Closed walks for free fermions on an infinite three-leg ladder

Each site has one fermion mode, and the number of particles is free. H is the sum of h over all shifts of the site numbers by multiples of 3. Enclose the ground-state energy per cell, e₀, for
  (a) h = (−2c₁†c₂ − 2c₁†c₄ − 2c₂†c₃ − c₂†c₅ − 2c₃†c₆ + h.c.)
  (b) h = (−c₁†c₂ − 2c₁†c₄ − c₂†c₃ − c₂†c₅ − 2c₃†c₆ + h.c.) + 2c₂†c₂
  (c) h = (−c₁†c₂ − 2c₁†c₄ − c₂†c₃ − c₂†c₅ − 2c₃†c₆ + h.c.)

Bounds, including intermediate ones, are rounded outwards (lower ones down, upper ones up). Percentages come from the rounded numbers as printed.

(a) Let T be the one-particle matrix, with traces per cell. Filling its negative levels gives e₀ = (tr T − S)/2, with S = tr |T|. S is bounded through the traces of powers of T, which are sums over closed walks. Here tr T = 0. Applied to each site's unit vector, T, T² and T³ give the nonzero amplitudes (with × marking repeats)
  site 1 (and 3, in another order): {−2 ×3}, {4 ×3, 6 ×2, 12}, {−44 ×3, −20 ×2, −14 ×2, −8 ×2}
  site 2: {−2 ×2, −1 ×2}, {1 ×2, 6 ×4, 10}, {−44 ×2, −35 ×2, −14 ×4, −1 ×2}
Their squared norms add up to tr T² = 2·12 + 10 = 34, tr T⁴ = 2·264 + 246 = 774 and tr T⁶ = 2·7128 + 7108 = 21364. By Hölder's inequality, √((tr T²)³/tr T⁴) ≤ S ≤ √(n tr T²) for n sites. That is √(34³/774) ≤ S ≤ √(3·34), or 7.1260 ≤ S ≤ 10.0996.

By the rows' sums of absolute values, every level has a size x between 0 and 6. Sum over the levels a polynomial that is nonnegative there, and whose only odd power is x:
  (2x − 5)²(6 − x)(x + 11) = −4x⁴ + 339x² − 1445x + 1650, so S ≤ (−4·774 + 339·34 + 1650·3)/1445 = 2676/289 ≤ 9.2596
  (x² − 7x + 9)²(x² + 14x + 58) = x⁶ − 71x⁴ + 2203x² − 6174x + 4698, so S ≤ (21364 − 71·774 + 2203·34 + 4698·3)/6174 ≤ 8.9741
  x(x − 4)²(6 − x)(7x² + 98x + 400) = −7x⁶ + 524x⁴ − 16192x² + 38400x, so S ≥ (7·21364 − 524·774 + 16192·34)/38400 = 2945/384 ≥ 7.6692
Finally, e₀ = −S/2.

Hence −4.4871 ≤ e₀ ≤ −3.8346, a gap of 17% of the upper bound's depth below the spectrum's mean (at 0). A grid of wavevectors gives −4.188 (uncertified).

(b) Here tr T = 2. Applied to each site's unit vector, T, T² and T³ give the nonzero amplitudes
  site 1 (and 3): {−2 ×2, −1}, {−2, 1, 3 ×2, 4 ×2, 9}, {−29 ×2, −20, −8 ×2, −7 ×2, −5 ×2, 2 ×2, 8 ×2}
  site 2: {−1 ×4, 2}, {−4 ×2, −2 ×2, 1 ×2, 3 ×4, 8}, {−23 ×2, −20 ×2, −7 ×4, −1 ×2, 6 ×2, 8 ×4, 28}
So tr T² = 2·9 + 8 = 26, tr T⁴ = 2·136 + 142 = 414 and tr T⁶ = 2·2494 + 3168 = 8156. By Hölder's inequality, √(26³/414) ≤ S ≤ √(3·26), or 6.5156 ≤ S ≤ 8.8318.

Now x ≤ 6:
  (2x − 5)²(6 − x)(x + 11) = −4x⁴ + 339x² − 1445x + 1650, so S ≤ (−4·414 + 339·26 + 1650·3)/1445 ≤ 8.3793
  (x² − 7x + 10)²(x² + 14x + 59) = x⁶ − 68x⁴ + 2211x² − 6860x + 5900, so S ≤ (8156 − 68·414 + 2211·26 + 5900·3)/6860 = 5519/686 ≤ 8.0452
Finally, e₀ = (2 − S)/2.

Hence −3.0226 ≤ e₀ ≤ −2.2578, a gap of 23% of the upper bound's depth below the spectrum's mean (at 1). A grid of wavevectors gives −2.839.

(c) Here tr T = 0. Applied to each site's unit vector, T, T² and T³ give the nonzero amplitudes
  site 1 (and 3): {−2 ×2, −1}, {1, 3 ×2, 4 ×2, 9}, {−29 ×2, −16, −8 ×2, −7 ×2, −5 ×2}
  site 2: {−1 ×4}, {1 ×2, 3 ×4, 4}, {−16 ×2, −11 ×2, −7 ×4, −1 ×2}
So tr T² = 2·9 + 4 = 22, tr T⁴ = 2·132 + 54 = 318 and tr T⁶ = 2·2214 + 952 = 5380. By Hölder's inequality, √(22³/318) ≤ S ≤ √(3·22), or 5.7865 ≤ S ≤ 8.1241.

Now x ≤ 5:
  (x − 2)²(5 − x)(x + 9) = −x⁴ + 57x² − 196x + 180, so S ≤ (−318 + 57·22 + 180·3)/196 = 369/49 ≤ 7.5307
  (x² − 6x + 7)²(x² + 12x + 43) = x⁶ − 51x⁴ + 1191x² − 3024x + 2107, so S ≤ (5380 − 51·318 + 1191·22 + 2107·3)/3024 ≤ 7.1710
Finally, e₀ = −S/2.

Hence −3.5855 ≤ e₀ ≤ −2.8932, a gap of 24% of the upper bound's depth below the spectrum's mean (at 0). A grid of wavevectors gives −3.409.